Ground-state positivity for a multi-spin Ising model in a transverse field on a wheel with five spokes

Each site has a spin ½ with Pauli matrices X, Y, Z, and a string is a product of these. Without a trial state, bound ⟨O⟩ from below in every ground state, for
  (a) H = 3Z₁Z₂Z₆ + 3Z₁Z₅Z₆ + 3Z₂Z₃Z₆ + 3Z₃Z₄Z₆ + 3Z₄Z₅Z₆ − 4X₁ − 4X₂ − 4X₃ − 4X₄ − 4X₅ − 4X₆
    O = X₄
  (b) H = Z₁Z₂Z₆ + Z₁Z₅Z₆ + Z₂Z₃Z₆ + Z₃Z₄Z₆ + Z₄Z₅Z₆ − X₁ − X₂ − X₃ − X₄ − X₅ − X₆
    O = X₄

Lower bounds are rounded down. Percentages come from the rounded numbers as printed.

(a) No operator A can lower a ground state's energy E₀, so ⟨A†[H, A]⟩ = ⟨A†(H − E₀)A⟩ ≥ 0. Write Re for the Hermitian part. Squares have nonnegative means in any state. Take
  A₁ = 7Z₄ − 4iY₄
    [H, A₁] = −24Z₃X₄Z₆ − 24X₄Z₅Z₆ + 56iY₄ − 32Z₄
    Re(A₁†[H, A₁]) = −448 − 96Z₃Z₄Z₆ − 96Z₄Z₅Z₆ + 520X₄
  A₂ = 8 − 5X₄ + 3Z₃Z₄Z₆ + 3Z₄Z₅Z₆
    A₂² = 107 − 80X₄ + 48Z₃Z₄Z₆ + 48Z₄Z₅Z₆ + 18Z₃Z₅
Let W = Re(A₁†[H, A₁]) + 2A₂², and compare it with O term by term:
operator | coefficient in W | in 360·O
X₄ | 520 + 2·(−80) = 360 | 360
Z₃Z₄Z₆ | −96 + 2·48 = 0 | 0
Z₄Z₅Z₆ | −96 + 2·48 = 0 | 0
Z₃Z₅ | 2·18 = 36 | 0
1 | −448 + 2·107 = −234 | 0
So 360·O = W + 234 − 36Z₃Z₅. As ⟨W⟩ ≥ 0 and no string's mean exceeds 1 in size, ⟨O⟩ ≥ (234 − 36)/360 = 0.55.

Numerically (uncertified) the mean is 0.918, of which the bound proves 60%.

(b) Take
  A₁ = 2Z₄ − iY₄
    [H, A₁] = −2Z₃X₄Z₆ − 2X₄Z₅Z₆ + 4iY₄ − 2Z₄
    Re(A₁†[H, A₁]) = −8 − 2Z₃Z₄Z₆ − 2Z₄Z₅Z₆ + 10X₄
  A₂ = 9Y₄ + 4iZ₄ + 4iZ₃X₄Z₆ + 4iX₄Z₅Z₆
    A₂†A₂ = 129 − 72X₄ + 72Z₃Z₄Z₆ + 72Z₄Z₅Z₆ + 32Z₃Z₅
Let W = 36Re(A₁†[H, A₁]) + A₂†A₂:
operator | in W | in 288·O
X₄ | 36·10 − 72 = 288 | 288
Z₃Z₄Z₆ | 36·(−2) + 72 = 0 | 0
Z₄Z₅Z₆ | 36·(−2) + 72 = 0 | 0
Z₃Z₅ | 32 | 0
1 | 36·(−8) + 129 = −159 | 0
So 288·O = W + 159 − 32Z₃Z₅. Thus ⟨O⟩ ≥ (159 − 32)/288 = 127/288 ≥ 0.4409.

Numerically the mean is 0.816, of which the bound proves 54%.